The low levels of Li₄H₆¹⁷⁺ as a piece of the honeycomb lattice

Nuclei 1–10, of charges 1, 1, 1, 3, 3, 3, 3, 1, 1, 1, are fixed in the xy plane at (0,1), (1,0), (1,2), (3,2), (4,1), (6,1), (7,2), (9,0), (9,2) and (10,1), with x in units of 0.25 and y in units of 0.25√3. An electron in ℝ³, at distances r₁, …, r₁₀ from them, has H = −½Δ − 1/r₁ − 1/r₂ − 1/r₃ − 3/r₄ − 3/r₅ − 3/r₆ − 3/r₇ − 1/r₈ − 1/r₉ − 1/r₁₀ in atomic units. Which levels lie below −12.005, and in what order?

Bounds are rounded outwards (lower ones down, upper ones up). Gaps come from the printed bounds.

The point group C₂v makes the sites within {1,10}, {2,8}, {3,9}, {4,7} and {5,6} equivalent. Its 4 symmetry sectors are named here by a function that belongs to each, about the centroid, (s) being the invariant one. The second level of (s) is called 2(s). One s orbital on each of the 10 sites spans 5×(s) and 5×(x), and the 30 p orbitals span 10×(s), 10×(x), 5×(z) and 5×(xz).

The table gives the distances Rᵢⱼ and, from their unrounded values, the potential of the other charges Zⱼ and ⟨H⟩ (rounded up) in each nucleus's own 1s orbital.
site | to 1,10 | to 2,8 | to 3,9 | to 4,7 | to 5,6 | Σ Zⱼ/Rᵢⱼ | 1s energy
1 | 2.5 | 0.5, 2.29 | 0.5, 2.29 | 0.866, 1.80 | 1, 1.5 | 15.4 | −11.3
2 | 0.5, 2.29 | 2 | 0.866, 2.18 | 1, 1.73 | 0.866, 1.32 | 15.0 | −11.4
3 | 0.5, 2.29 | 0.866, 2.18 | 2 | 0.5, 1.5 | 0.866, 1.32 | 18.3 | −12.1
4 | 0.866, 1.80 | 1, 1.73 | 0.5, 1.5 | 1 | 0.5, 0.866 | 18.4 | −21.7
5 | 1, 1.5 | 0.866, 1.32 | 0.866, 1.32 | 0.5, 0.866 | 0.5 | 21.0 | −23.8

By Birman–Schwinger, the levels below −(4.9)²/2 are as many as the eigenvalues above 4.9 of Σ ZᵢPᵢₙ/n, where Zᵢ is site i's charge and Pᵢₙ projects on its shell n of Sturmians (hydrogen orbitals with exponent 4.9) in the inner product of −½Δ + 12.005. Past shell N, replacing 1/n by 0 can only lower that count, and by 1/(N+1) only raise it. The larger count is finite once 18/(N+1) < 4.9, from N = 3 on. Interval arithmetic gives these numbers of levels in each sector, and of states in all:
N | (s) | (x) | (z) | (xz) | states | time
2 | ≥1 | ≥0 | ≥0 | ≥0 | ≥1 | 20 ms
3 | 2–12 | 1–10 | 0–4 | 0–3 | 3–29 | 50 ms
4 | 3–7 | 1–4 | 1–2 | 0–1 | 5–14 | 60 ms
6 | 4 | 2–3 | 1 | 0–1 | 7–9 | 0.2 s
8 | 4 | 3 | 1 | 1 | 9 | 0.8 s
So exactly 9 states, not counting spin, lie below −12.005.

Moving the exponent from 4.9 until a count changes encloses each level E.
level | N=4 (0.6 s) | N=6 (1.0 s) | N=10 (10 s) | functions | last gap/(−E)
1(s) | [−27.8, −23.0] | [−26.8, −25.6] | [−26.59, −26.43] | 1100 | 0.6%
2(s) | [−21.1, −15.0] | [−19.6, −17.6] | [−19.10, −18.83] | 1100 | 1%
3(s) | [−17.2, −12.1] | [−16.2, −14.6] | [−15.997, −15.929] | 1100 | 0.4%
4(s) | [−14.4, −9.9] | [−13.3, −12.1] | [−12.98, −12.85] | 1100 | 1%
1(x) | [−24.2, −18.3] | [−22.8, −20.7] | [−22.42, −22.19] | 1100 | 1%
2(x) | [−18.2, −10.7] | [−15.9, −13.4] | [−15.29, −14.94] | 1100 | 2%
3(x) | [−15.9, −9.0] | [−14.4, −11.9] | [−13.92, −13.70] | 1100 | 2%
1(z) | [−16.7, −13.3] | [−16.10, −15.46] | [−16.014, −15.974] | 825 | 0.3%
1(xz) | [−13.9, −9.2] | [−13.0, −11.6] | [−12.732, −12.659] | 825 | 0.6%
Of 27 pairs of levels in different sectors, these columns order 9, 21 and 26. N = 10 proves 1(s) < 1(x) < 2(s) < (1(z), 3(s), overlapping) < 2(x) < 3(x) < 4(s) < 1(xz).

The counts are also what Lehmann's method needs. If (H−λ)(H+12.005) is negative on the span of m independent trial functions of a sector, the top m of its counted levels lie above λ. With Ritz's upper bounds, even-tempered s, p, d and f Gaussians of that symmetry give
1(s) in [−26.536841, −26.536749], 2(s) in [−19.01331, −19.01314], 3(s) in [−15.98489, −15.98454] and 4(s) in [−12.94743, −12.94645] (535 functions, 228 s);
1(z) in [−16.0077, −16.0065] (225 functions, 125 s).
Taking the better of each pair of bounds, 1(s) < 1(x) < 2(s) < 1(z) < 3(s) < 2(x) < 3(x) < 4(s) < 1(xz).

The first excitation, to 1(x), costs between 4.11 and 4.35.

With all lengths times 0.5, N = 10 gives 1(s) in [−43.359, −43.290], 1(x) in [−32.012, −31.919], 2(s) in [−25.673, −25.599], 1(z) in [−23.113, −23.095], 3(s) in [−22.179, −22.114], 2(x) in [−18.208, −18.110], 3(x) in [−16.22, −16.07], 4(s) in [−17.362, −17.300] and 1(xz) in [−16.109, −16.080]. So on the way 3(x) crosses 4(s).